The spinless Salpeter equation for two quarks of mass 5 GeV in a Martin-type power law

In the continuum in three dimensions (ħ = c = 1, r in GeV⁻¹), H = 2√(p² + 25) + V(r), with V = 7r^(1/10) − 8. Bound the lowest level E for ℓ = 0, 1 and 2. Gaps are relative to the kinetic energy, without the rest mass.

Bounds are rounded outwards (lower ones down, upper ones up). Gaps and other percentages come from the printed numbers.

Two local substitutes for the root give lower bounds. One is Herbst's inequality, which in the sector ℓ is |p| ≥ C/r with C = 2Γ(ℓ/2 + 1)²/Γ(ℓ/2 + ½)². It's applied after √(p² + 25) ≥ s|p| + 5√(1 − s²) for any s in [0, 1]. The other uses that the square root is operator monotone: for any φ(r), 25 + p² ≥ M = 25 + φ′ + (2ℓ + 2)φ/r − φ², so H ≥ V + 2√M if M ≥ 0. From above, the root lies below each tangent (25 + p² + μ²)/(2μ), which gives a Schrödinger operator, and Ritz's method can take it exactly in momentum space. All bounds are proved in interval arithmetic. Brackets show the gap to the best bound on the other side.

For ℓ = 0, where the kinetic energy is about 0.358 (uncertified):
- With C = 2/π and s = 0.26, V + 0.52C/r ≥ −0.8068, with its minimum at r ≈ 0.51, and the mass adds about 9.6561, so E ≥ 8.849 (123%).
- φ = 1.4r/(0.05 + r) gives M = 25 + 4.2/(0.05 + r) − 1.4r/(0.05 + r)² − 1.96r²/(0.05 + r)² and E ≥ 9.171 (33%), tightest at r ≈ 0.79.
- The best φ solves a Klein–Gordon problem: a validated node count shows 25 + p² ≥ max(9.29026 − V, 0)²/4, so E ≥ 9.29026 (0.095%).
- The nonrelativistic tangent μ = 5 adds 10 to the level of p²/5 + V, at most −0.697130, so E ≤ 9.30287 (3.5%).
- The tangent μ = 5.18 adds about 10.006255 to the level of p²/5.18 + V, at most −0.709419, so E ≤ 9.29684 (1.8%).
- The radial function e^(−1.4r) has ⟨V⟩ ≈ −1.060872 and ⟨p²⟩ = 1.96, so Jensen's inequality would put its kinetic term below 10.384604. Its momentum density, ∝ p²/(p² + 1.96)⁴, gives about 10.369463, so E ≤ 9.30860 (5.1%).
- Polynomials of 4, 6 and 8 terms times e^(−3r) give E ≤ 9.2906919, 9.2906016 and 9.2906016 (1.4 s).
So 9.29026 ≤ E ≤ 9.2906016, a gap of 0.095%. The last Ritz step gained under 0.1% of that.

For ℓ = 1, where the kinetic energy is about 0.377 (uncertified):
- With C = π/2 and s = 0.27, V + 0.54C/r ≥ −0.1644, with its minimum at r ≈ 1.2, and the mass adds about 9.6286, so E ≥ 9.464 (66%).
- φ = 1.4r/(0.05 + r) gives M = 25 + 7/(0.05 + r) − 1.4r/(0.05 + r)² − 1.96r²/(0.05 + r)² and E ≥ 9.644 (19%), tightest at r ≈ 1.5.
- φ = 0.54r/(0.05 + r) + 0.715r e^(−0.2r) gives M = 25 + 3.575e^(−0.2r) − 0.143r e^(−0.2r) + 2.7/(0.05 + r) − 0.511225r²e^(−0.4r) − 0.7722r²e^(−0.2r)/(0.05 + r) − 0.54r/(0.05 + r)² − 0.2916r²/(0.05 + r)² and E ≥ 9.7110 (0.92%), tightest at r ≈ 1.0 and 2.3.
- The best φ gives E ≥ 9.71434 (0.029%).
- The nonrelativistic tangent μ = 5 adds 10 to the level of p²/5 + V, at most −0.274833, so E ≤ 9.72517 (2.9%).
- The tangent μ = 5.19 adds about 10.006956 to the level of p²/5.19 + V, at most −0.288540, so E ≤ 9.71842 (1.1%).
- The radial function r e^(−1.4r) has ⟨V⟩ ≈ −0.650307 and ⟨p²⟩ = 1.96, so Jensen's inequality would put its kinetic term below 10.384604. Its momentum density, ∝ p⁴/(p² + 1.96)⁶, gives about 10.377034, so E ≤ 9.72673 (3.3%).
- Polynomials of 4, 6 and 8 terms times r e^(−3r) give E ≤ 9.7161453, 9.7144520 and 9.7144510 (1.3 s).
So 9.71434 ≤ E ≤ 9.7144510, a gap of 0.029%. The last Ritz step gained 0.90% of that.

For ℓ = 2, where the kinetic energy is about 0.390 (uncertified):
- With C = 8/π and s = 0.27, V + 0.54C/r ≥ 0.1874, with its minimum at r ≈ 1.8, and the mass adds about 9.6286, so E ≥ 9.816 (45%).
- φ = 1.5r/(0.1 + r) gives M = 25 + 10.5/(0.1 + r) − 1.5r/(0.1 + r)² − 2.25r²/(0.1 + r)² and E ≥ 9.943 (13%), tightest at r ≈ 2.2.
- φ = 0.77r/(0.1 + r) + 1.58r/√(25 + r²) gives M = 25 + 5.39/(0.1 + r) + 11.06/√(25 + r²) − 0.77r/(0.1 + r)² − 0.5929r²/(0.1 + r)² − 2.4332r²/((0.1 + r)√(25 + r²)) − 2.4964r²/(25 + r²) − 1.58r²/(25 + r²)^(3/2) and E ≥ 9.9879 (1.0%), tightest at r ≈ 1.8.
- The best φ gives E ≥ 9.991737 (0.014%).
- The nonrelativistic tangent μ = 5 adds 10 to the level of p²/5 + V, at most 0.0019968, so E ≤ 10.001997 (2.6%).
- The tangent μ = 5.19 adds about 10.0069557 to the level of p²/5.19 + V, at most −0.0122021, so E ≤ 9.994754 (0.77%).
- The radial function r² e^(−1.4r) has ⟨V⟩ ≈ −0.3783683 and ⟨p²⟩ = 1.96, so Jensen's inequality would put its kinetic term below 10.3846040. Its momentum density, ∝ p⁶/(p² + 1.96)⁸, gives about 10.3796598, so E ≤ 10.001292 (2.5%).
- Polynomials of 4, 6 and 8 terms times r² e^(−2r) give E ≤ 9.99180793, 9.99179249 and 9.99179245 (1.7 s).
So 9.991737 ≤ E ≤ 9.99179245, a gap of 0.014%. The last Ritz step gained under 0.1% of that.

The step from ℓ = 0 to ℓ = 1 is therefore between 0.42373 and 0.42420 GeV.